Particular solutions in a convex hexagon

The vertices are A(1, 0), B(5, 0), C(6, 2), D(4, 3), E(1, 3) and F(0, 1), anticlockwise. Enclose the lowest eigenvalues of the continuum −∇² with hard walls.

Bounds are rounded outwards (lower ones down, upper ones up), and the relative error ε is rounded up.

In polar coordinates about a corner, with θ = 0 on the next side and continuous across the polygon, write [ν] = J_ν(1.23r) sin νθ. If ν is a multiple of 180°/angle, this vanishes on both adjacent sides. The sum u of the terms below solves −∇²u = 1.23²u exactly, and is fitted to be small on the walls. Every fit starts from an accurate finite-element estimate of the level.

corner | angle | terms | r, θ at (3, 1.5) | value there
A | 135° | −0.03[4/3] − 3.31[8/3] − 5.67[4] | 2.500, 36.9° | −1.7226
B | 116.57° | 0.73[1.544] + 6.1[3.088] + 4.18[4.633] | 2.500, 79.7° | −1.3578
C | 90° | 6.57[2] + 0.71[4] | 3.041, 36.0° | 2.7310
D | 153.43° | 1.66[1.173] − 1.82[2.346] + 2.26[3.519] | 1.803, 56.3° | 0.3617
E | 116.57° | 2.46[1.544] + 3.17[3.088] + 5.26[4.633] | 2.500, 79.7° | 0.1512
F | 108.43° | 2.51[1.660] + 1.13[3.320] | 3.041, 54.5° | 0.8382

side | u at its midpoint, corner by corner | proved bound on its size along the side
AB | 1.1411 − 0.8031 − 1.2877 + 0.9365 = −0.0132 | 0.018
BC | −1.8599 + 1.5428 + 1.0030 − 0.6883 = −0.0024 | 0.0096
CD | −1.8585 + 2.3172 + 0.3666 − 0.8293 = −0.0040 | 0.011
DE | 1.3556 − 2.0673 + 0.7020 + 0.0193 = 0.0096 | 0.017
EF | 0.5964 + 0.5948 − 1.4980 + 0.3115 = 0.0047 | 0.015
FA | 0.181 − 1.937 + 0.194 + 1.572 = 0.010 | 0.024

On the disc of radius 1.5 about (3, 1.5), the angular mean of u is 1.002 J₀(1.23r), whose square integrates to 1.002²π×1.5²(J₀² + J₁²), with J₀ = 0.314 and J₁ = 0.582 at the rim. So ‖u‖ ≥ 1.76. Then ε = (wall maximum)√area/‖u‖ ≤ 0.024√14.5/1.76 ≤ 0.052, and Moler–Payne puts a level between 1.23²/(1 ± ε), in [1.43, 1.60]. It is λ₁, since finite elements prove λ₂ ≥ 2.69. Longer sums, with the wavenumber refitted, give:

terms | relative error ε | lower | upper | time
24 | 0.0031 | 1.5073 | 1.5168 | 0.3 s
32 | 8.3×10⁻⁵ | 1.51191 | 1.51217 | 0.3 s
40 | 1.5×10⁻⁶ | 1.5120338 | 1.5120384 | 0.4 s
48 | 7.9×10⁻⁸ | 1.51203600 | 1.51203624 | 0.5 s

With one corner left out and all 40 terms placed at the others, ε is 0.022 without D (ν = 1.173), 0.012 without A (ν = 4/3), 0.0068 without B (ν = 1.544), 0.0068 without E (ν = 1.544), 0.0029 without F (ν = 1.660) and 4.4×10⁻⁶ without C (ν = 2).

Higher levels are enclosed in the same way, and numbered by finite-element bounds on their neighbours.

level | the one before ≤ | the next ≥ | ε, 48 terms | enclosure
2 | 1.52 | 4.50 | 5.2×10⁻⁷ | 2.7115141 to 2.7115171
3 | 2.72 | 4.87 | 1.2×10⁻⁶ | 4.560999 to 4.561011
4 | 4.57 | 6.22 | 3.0×10⁻⁶ | 4.935282 to 4.935313